Zero-energy scattering off a soft barrier

(a) In three dimensions H = −∇² + V (ħ²/2m = 1), with V = 20 − 20r for r < 1 and V = 0 beyond. The regular zero-energy solution with ℓ = 1 has the radial part r(1 − a/r³) outside. Enclose a.
(b) The regular zero-energy solution with ℓ = 2 has the radial part r²(1 − a/r⁵) outside. The rest is as in (a).

Bounds are rounded outwards (lower ones down, upper ones up). Gaps and percentages come from the rounded numbers as printed.

(a) Write that part as rf. Then f + Kf = 1, where K takes each rⁿ in Vf to ((n + 5)/3 − rⁿ⁺²)/((n + 2)(n + 5)). K is positive for the product (f, g) = (1/3)∫Vfg r⁴dr, and a = (1, (1 + K)⁻¹1). The Born terms are mₖ = (1, Kᵏ1).

m₀ = (1, 1) = 4/3 − 10/9 = 2/9. As K ≥ 0, a ≤ 2/9 < 0.22223.

K1 = 10/9 − 2r² + 10r³/9, so m₁ = (1, K1) = 40/27 − 100/81 − 40/21 + 70/27 − 200/243 = 190/1701. Schwinger's a ≥ 2(1, g) − (g, (1 + K)g) with constant g gives a ≥ m₀²/(m₀ + m₁) = (2/9)²/(568/1701) = 21/142 > 0.14788.

m₂ = (K1, K1) = 400/243 − 1000/729 − 800/189 + 1400/243 + 2480/2187 − 152/27 + 9200/2673 − 500/729 = 10636/168399. The same step on m₀ − a = (1, K(1 + K)⁻¹1) gives a ≤ m₀ − m₁²/(m₁ + m₂) = 2/9 − (190/1701)²/(29446/168399) < 0.15087.

So 0.14788 ≤ a ≤ 0.15087, a gap of 2.0% of a itself. Numerically (uncertified) a ≈ 0.150508. On the same scale the lower bound misses it by 1.7%, and the upper bounds 0.22223 and 0.15087 by 48% and 0.24%. The partial sums of the Born series Σ(−1)ᵏmₖ are 0.222, 0.111 and 0.174.

(b) Write that part as r²f. Then f + Kf = 1, where K takes each rⁿ in Vf to ((n + 7)/5 − rⁿ⁺²)/((n + 2)(n + 7)). K is positive for the product (f, g) = (1/5)∫Vfg r⁶dr, and a = (1, (1 + K)⁻¹1).

m₀ = (1, 1) = 4/7 − 1/2 = 1/14. As K ≥ 0, a ≤ 1/14 < 0.07143.

K1 = 2/3 − 10r²/7 + 5r³/6, so m₁ = (1, K1) = 8/21 − 1/3 − 40/63 + 19/21 − 10/33 = 10/693. Schwinger's a ≥ 2(1, g) − (g, (1 + K)g) with constant g gives a ≥ m₀²/(m₀ + m₁) = (1/14)²/(17/198) = 99/1666 > 0.05942.

m₂ = (K1, K1) = 16/63 − 2/9 − 160/189 + 76/63 + 1640/4851 − 650/441 + 775/819 − 25/126 = 1343/378378. The same step on m₀ − a = (1, K(1 + K)⁻¹1) gives a ≤ m₀ − m₁²/(m₁ + m₂) = 1/14 − (10/693)²/(6803/378378) < 0.05985.

So 0.05942 ≤ a ≤ 0.05985, a gap of 0.72% of a itself. Numerically (uncertified) a ≈ 0.059815. On the same scale the lower bound misses it by 0.66%, and the upper bounds 0.07143 and 0.05985 by 19% and 0.059%. The partial sums of the Born series Σ(−1)ᵏmₖ are 0.0714, 0.0570 and 0.0605.